The ²D terms of g¹⁵ with Coulomb repulsion on a sphere: a test of Hund's first rule by pair counting

15 electrons occupy the 18 states of one l = 4 shell, without spin–orbit coupling. With n_λ the number of pairs of orbital angular momentum λ,
H = 100 n₀ + 17 n₁ + 20 n₂ − 7 n₃ − n₄ − 17 n₅ − 6 n₆ − 18 n₇ + 20 n₈,
scaled and rounded from Coulomb repulsion on a sphere's surface, less its monopole part. Bound E, the lowest of the two ²D terms, and compare it with the term that Hund's rules pick.

Bounds are rounded outwards (lower ones down, upper ones up), and the distance to Hund's term up. Gaps and percentages come from the printed numbers.

Hund's term ⁴M occurs once and contains the determinant with m = 4, …, −4 up and m = 4, 3, 2, 1, 0, −1 down. That has n₀ = 2/3, n₁ = 6, n₂ = 10/3, n₃ = 14, n₄ = 6, n₅ = 295/13, n₆ = 26/3, n₇ = 420/13 and n₈ = 34/3, so E(⁴M) ≈ −661.31.

Minimizing ⟨H⟩ over mean n_λ ≥ 0, under conditions that every state obeys, bounds E from below. Of the 105 pairs, spin 1/2 makes Y = n₁ + n₃ + n₅ + n₇ = S(S + 1)/2 + 3·15·13/8 = 147/2 triplets. L = 2 fixes X = 2 n₁ + 6 n₂ + 12 n₃ + 20 n₄ + 30 n₅ + 42 n₆ + 56 n₇ + 72 n₈ at 6 + 15·13·20 = 3906. So E ≥ −1453.1, at n₅ ≈ 58.96, n₆ = 63/2 and n₇ = 189/13. The squares of the charge and spin multipoles of rank k ≤ 8 can't be negative: G_k = 15 + 2 Σ R_k n_λ ≥ 0 and G′_k = 45 + 2 (Σ_(λ odd) − 3 Σ_(λ even)) R_k n_λ ≥ 0, with the 6j symbol R_k = 9(−1)^λ{4 4 λ; 4 4 k}. The three holes form pairs too. In a channel of w = 2λ + 1 (singlet) or 3(2λ + 1) (triplet) states, reordering the operators counts h_λ = n_λ + w(1 − 2·15/18) ≥ 0 of them, so n₀ ≥ 2/3, n₁ ≥ 6, n₂ ≥ 10/3, n₃ ≥ 14, n₄ ≥ 6, n₅ ≥ 22, n₆ ≥ 26/3, n₇ ≥ 30 and n₈ ≥ 34/3. With v particles unpaired (the seniority), the quasi-spin Casimir gives n₀ = (15 − v)(5 − v)/36. Only v = 3 occurs here, so n₀ = 2/3.

Each step imposes the violated condition that raises the bound most. Only the closest runners-up are named, and bounds come from the unrounded minima.
1. G₂ = 15 + (1540 n₀ + 1309 n₁ + 883 n₂ + 334 n₃ − 230 n₄ − 665 n₅ − 791 n₆ − 392 n₇ + 784 n₈)/770 is −75.7 there. Imposing G₂ ≥ 0 gives E ≥ −951.2, at n₃ = 413/16, n₄ = 413/16, n₇ = 763/16 and n₈ = 91/16. In its place, n₈ ≥ 34/3 would give −1145.3, G′₆ (which was −46) would give −1242.2 and n₁ ≥ 6 would give −1255.5.
2. G₄ = 15 + (2002 n₀ + 1001 n₁ − 299 n₂ − 949 n₃ − 467 n₄ + 581 n₅ + 721 n₆ − 784 n₇ + 196 n₈)/1001 is −57.75 there. Imposing G₄ ≥ 0 gives E ≥ −739.8, at n₁ ≈ 13.79, n₃ = 99/5, n₆ ≈ 28.74, n₇ ≈ 39.91 and n₈ ≈ 2.76. In its place, n₅ ≥ 22 would give −791.7, G′₇ (which was −43) would give −839.4 and n₈ ≥ 34/3 would give −842.0.
3. Imposing n₀ ≥ 2/3 gives E ≥ −698.7, at n₀ = 2/3, n₁ ≈ 13.21, n₃ ≈ 19.67, n₆ ≈ 28.37, n₇ ≈ 40.62 and n₈ ≈ 2.46. In its place, n₅ ≥ 22 would give −713.8.
4. Imposing n₅ ≥ 22 gives E ≥ −672.6, at n₀ = 2/3, n₁ ≈ 0.953, n₃ ≈ 30.07, n₅ = 22, n₆ ≈ 16.12, n₇ ≈ 20.48 and n₈ ≈ 14.72. In its place, G₈ (which was −15) would give −679.7.
5. Imposing n₂ ≥ 10/3 gives E ≥ −667.3, at n₀ = 2/3, n₁ ≈ 1.78, n₂ = 10/3, n₃ ≈ 24.93, n₅ = 22, n₆ ≈ 14.84, n₇ ≈ 24.80 and n₈ ≈ 12.66. In its place, n₇ ≥ 30 would give −670.1.
6. Imposing n₁ ≥ 6 gives E ≥ −665.4, at n₀ = 2/3, n₁ = 6, n₂ = 10/3, n₃ ≈ 13.50, n₄ ≈ 9.05, n₅ = 22, n₆ = 499/60, n₇ ≈ 32.00 and n₈ ≈ 10.14. In its place, G₇ (which was −15) would give −665.9.
7. Imposing n₈ ≥ 34/3 gives E ≥ −657.7, at n₀ = 2/3, n₁ = 6, n₂ = 10/3, n₃ ≈ 8.01, n₄ = 677/44, n₅ ≈ 27.31, n₆ ≈ 0.780, n₇ ≈ 32.18 and n₈ = 34/3. In its place, n₃ ≥ 14 would give −662.1.
8. Imposing n₃ ≥ 14 gives E ≥ −639.3, at n₀ = 2/3, n₁ = 6, n₂ = 10/3, n₃ = 14, n₄ = 563/88, n₅ ≈ 24.78, n₆ ≈ 9.77, n₇ ≈ 28.72 and n₈ = 34/3. In its place, n₆ ≥ 26/3 would give −641.5.
9. Imposing n₇ ≥ 30 gives E ≥ −633.0, at n₀ = 2/3, n₁ = 6, n₂ = 10/3, n₃ = 14, n₄ = 87/11, n₅ = 47/2, n₆ = 545/66, n₇ = 30 and n₈ = 34/3.
10. Imposing n₆ ≥ 26/3 gives E ≥ −630.0, at n₀ = 2/3, n₁ = 6, n₂ = 10/3, n₃ = 29/2, n₄ = 15/2, n₅ = 23, n₆ = 26/3, n₇ = 30 and n₈ = 34/3.
Now all 25 hold. The linear program's multipliers give a certificate, in which no term after the first is negative in this sector. Using Σ n_λ = 105,
H = −630 + (809/9) h₀ + (119/9) h₂ + (166/9) h₁ + (449/9) h₈ + (121/9) h₇ + (65/9) h₆ − (94/9) (Y − 147/2) − (5/9) (X − 3906) ≥ −630.

The best ²D vector in 26 determinants, with n_λ ≈ 0.67, 6.00, 3.41, 14.82, 7.11, 22.68, 8.98, 30.00, 11.33, gives E ≤ −626.7. Its excess of 3.3 over −630.0 comes from the certificate's terms (multiplier times value in the unrounded state), led by (65/9)·0.313 for h₆ (69%) and (119/9)·0.0761 for h₂ (30%). The other 1% is rounding. The linear program (7 ms) leaves a gap of 9.5% of 34.7, that vector's distance to ⁴M. For O cubic in the fermion operators, O†O + OO† ≥ 0 has no three-body part. These T1 and T2 conditions (0.1 s) don't change the figure.
So 31.3 ≤ E − E(⁴M) ≤ 34.7. The ²D terms obey Hund's first rule, as is proved from step 7 on.

Lower and upper bounds on the lowest term of each of these types, measured from ⁴M:
term | how many | linear program | + T1, T2 | at most
²P | 1 | 33.5 | 33.5 | 33.7
²D | 2 | 31.3 | 31.3 | 34.7
²F | 2 | 27.9 | 27.9 | 49.0
²G | 3 | 25.1 | 25.1 | 31.3
²H | 3 | 22.8 | 22.8 | 28.1
²I | 2 | 20.1 | 20.6 | 38.4
²K | 2 | 18.4 | 19.2 | 22.1
²L | 2 | 17.8 | 17.8 | 20.3
²M | 1 | 19.9 | 21.3 | 47.2